Is there a gap in a qutrit chain with the moves 02 ↔ 20 and 10 ↔ 21?

Each site of an infinite chain has the states |0⟩, |1⟩, |2⟩, and H = Σhᵢ, where hᵢ acts on 2 consecutive sites as P₁ + P₂, with orthogonal projectors on
P₁: 2|02⟩ − 3|20⟩
P₂: |10⟩ − |21⟩
Bound Δ, the infimum of the positive spectrum over all finite defects and domain walls between zero-energy states.

Lower bounds on the levels εₘ are rounded down.

The moves conserve the count N(1). Up to period 3, the repeating patterns on which no term acts are 0, 1 and 2.

On 3 sites, h₁+h₂ splits the strings on which it acts into connected classes:
002 020 200 (and 1 more with this spectrum): [[4,−6,0], [−6,13,−6], [0,−6,9]]/13, eigenvalues 0, 7/13, 19/13
010 021 201 (and 1 more with this spectrum): [[13,−13,0], [−13,21,−12], [0,−12,18]]/26, characteristic polynomial x(13x² − 26x + 11), eigenvalues 0, (13 − √26)/13, (13 + √26)/13
100 210 221: [[1,−1,0], [−1,2,−1], [0,−1,1]]/2, eigenvalues 0, 1/2, 3/2
101 211 (and 1 more with this spectrum): [[1,−1], [−1,1]]/2, eigenvalues 0, 1

On 4 sites, h₁+h₂+h₃ has these lowest classes:
0002 0020 0200 2000 (and 1 more with this spectrum): [[4,−6,0,0], [−6,13,−6,0], [0,−6,13,−6], [0,0,−6,9]]/13, characteristic polynomial x(x − 1)(169x² − 338x + 97), eigenvalues 0, (13 − 6√2)/13, 1, (13 + 6√2)/13
0022 0202 0220 2002 2020 2200: [[4,−6,0,0,0,0], [−6,17,−6,−6,0,0], [0,−6,13,0,−6,0], [0,−6,0,13,−6,0], [0,0,−6,−6,22,−6], [0,0,0,0,−6,9]]/13, characteristic polynomial x(x − 1)(169x² − 338x + 97)(169x² − 507x + 266), eigenvalues 0, (13 − 6√2)/13, (39 − √457)/26, 1, (13 + 6√2)/13, …
1000 2100 2210 2221: [[1,−1,0,0], [−1,2,−1,0], [0,−1,2,−1], [0,0,−1,1]]/2, characteristic polynomial x(x − 1)(2x² − 4x + 1), eigenvalues 0, (2 − √2)/2, 1, (2 + √2)/2

Lower bounds. Let εₘ be the least nonzero level of m consecutive terms with open ends. Terms more than 1 apart commute, so their products are ≥ 0, and ‖h‖ ≤ 1. Squaring the block and adding its translates, as Knabe did, then gives Δ ≥ (mεₘ − 1)/(m − 1), which no length below makes positive. A semidefinite program also looks for a γ for which H² − γH splits into positive m-term pieces and positive distant products, so Δ ≥ γ.
m | largest matrix | εₘ ≥ | in the class of | unknowns in the program | γ | seconds
2 | 3 | 1/2 | 100 | 2 | none | 0.02
3 | 6 | 0.2928 | 1000 | 17 | none | 0.03
4 | 10 | 0.1909 | 10000 | 108 | none | 0.08
5 | 20 | 0.1339 | 100000 | – | not run | 0.08
6 | 35 | 0.0990 | 1000000 | – | not run | 0.2
7 | 70 | 0.0761 | 10000000 | – | not run | 0.5
8 | 126 | 0.0603 | 100000000 | – | not run | 1

Upper bounds. H maps a finite defect in such patterns only to other shapes and positions of it, and any positive level among these is at least Δ (z is the Bloch phase per step, tried at ±1). A search of hundreds of defects for low levels gave these examples:
- …111 0 111… and …111 2 111… form a closed class, which stays in place. On it 2H = [[1,−1], [−1,1]]. Here there is 1 zero mode, and the next level is 1.
- …000 2 000… only hops, in steps of 1. On it 13H = 13 − 6z − 6z⁻¹. At z = 1 this is 1/13.
- …222 1 000… only hops, in steps of 1. On it 2H = 2 − z − z⁻¹. Its rank is 0 at z = 1 but 1 at z = −1. So a band rises continuously from zero, as about 0.50 times the squared change in wave number.

Hence Δ = 0, and no block of any length could give a positive bound.